An electron in a hexagonal nanocrystal with 24 facets

In nm, the crystal is cut out by x ≤ 4, x − z ≤ 5, x + z ≤ 5 and 2x + z ≤ 8, with their images under rotations by 60° about z. Bound the lowest eigenvalue λ of the continuum −∇² with hard walls, and the confinement energy 38.1λ/m meV for an effective mass of m = 0.067 electron masses.

Bounds are rounded outwards (lower ones down, upper ones up). Gaps, percentages and energies in meV come from the printed bounds.

facet | copies | corners | area | distance from (0, 0, 0) | copies×area/distance
x = 4 | 6 | (4, −4√3/3, −1), (4, 4√3/3, −1), (4, 4√3/3, 0), (4, −4√3/3, 0) | 8√3/3 | 4 | 4√3
x − z = 5 | 6 | (0, 0, −5), (4, 4√3/3, −1), (4, −4√3/3, −1) | 16√6/3 | 5√2/2 | 64√3/5
x + z = 5 | 6 | (3, −√3, 2), (3, √3, 2), (0, 0, 5) | 3√6 | 5√2/2 | 36√3/5
2x + z = 8 | 6 | (4, −4√3/3, 0), (4, 4√3/3, 0), (3, √3, 2), (3, −√3, 2) | 7√15/3 | 8√5/5 | 35√3/4

The volume is 64√3/3 + 160√3/3 + 30√3 + 112√3/3 = 142√3, and a ball of that volume has a lower level (Faber–Krahn), so λ ≥ 0.6533. A trial state that is constant on scaled copies of the surface gives λ ≤ π²Σ(area/distance)/(3×volume) ≈ π²×56.725/(3×245.95), at most 0.7588.

The section at height z has the area S = 50√3 + 20√3 z + 2√3 z² for −5 ≤ z ≤ −1, 32√3 for −1 ≤ z ≤ 0, 32√3 − 8√3 z + √3 z²/2 for 0 ≤ z ≤ 2 and 50√3 − 20√3 z + 2√3 z² for 2 ≤ z ≤ 5. By Faber–Krahn in the plane it costs at least V = (2.4048255…)²π/S, so the lowest level of −f″ + Vf is a lower bound. With each slab's least V, integrate −f″ + Vf = 0.569f downwards from f(5) = 0:

down to z | largest S | V ≥ | −f′/f
4.5 | 0.8660 | 20.9 | 4.61
4 | 3.464 | 5.24 | 2.35
3.5 | 7.794 | 2.33 | 1.54
3 | 13.86 | 1.31 | 1.09
2.5 | 21.65 | 0.839 | 0.799
2 | 31.18 | 0.582 | 0.576
1.5 | 36.59 | 0.496 | 0.418
1 | 42.44 | 0.428 | 0.286
0.5 | 48.71 | 0.372 | 0.162
0 | 55.43 | 0.327 | 0.036
−0.5 | 55.43 | 0.327 | −0.086
−1 | 55.43 | 0.327 | −0.219
−1.5 | 55.43 | 0.327 | −0.386
−2 | 42.44 | 0.428 | −0.568
−2.5 | 31.18 | 0.582 | −0.784
−3 | 21.65 | 0.839 | −1.06
−3.5 | 13.86 | 1.31 | −1.41
−4 | 7.794 | 2.33 | −1.68
−4.5 | 3.464 | 5.24 | 0.085
−5 | 0.8660 | 20.9 | 4.41

With no node, λ ≥ 0.569. Among states even under x → −x and y → −y, Liu's Crouzeix–Raviart bound (12455 faces) puts the first two levels above 0.634 and 1.23. Given the second, Lehmann–Goerisch turns each Ritz upper bound into a lower one, here with polynomials on 69 tetrahedra:

degree | functions | lower | upper | gap/upper | time
2 | 81 | 0.653 | 0.709 | 7.9% | 20 ms
3 | 285 | 0.6821 | 0.6842 | 0.31% | 30 ms
4 | 690 | 0.68304 | 0.68350 | 0.067% | 70 ms
6 | 2379 | 0.683285 | 0.683358 | 0.011% | 0.3 s

With 0.683285 ≤ λ ≤ 0.683358, the energy is 388.554 to 388.597 meV, of which Faber–Krahn proves 96% and the slices 83%. The lowest level that is odd under x → −x lies in [1.3659, 1.3679], by the same method, so it is 388.1 to 389.4 meV higher.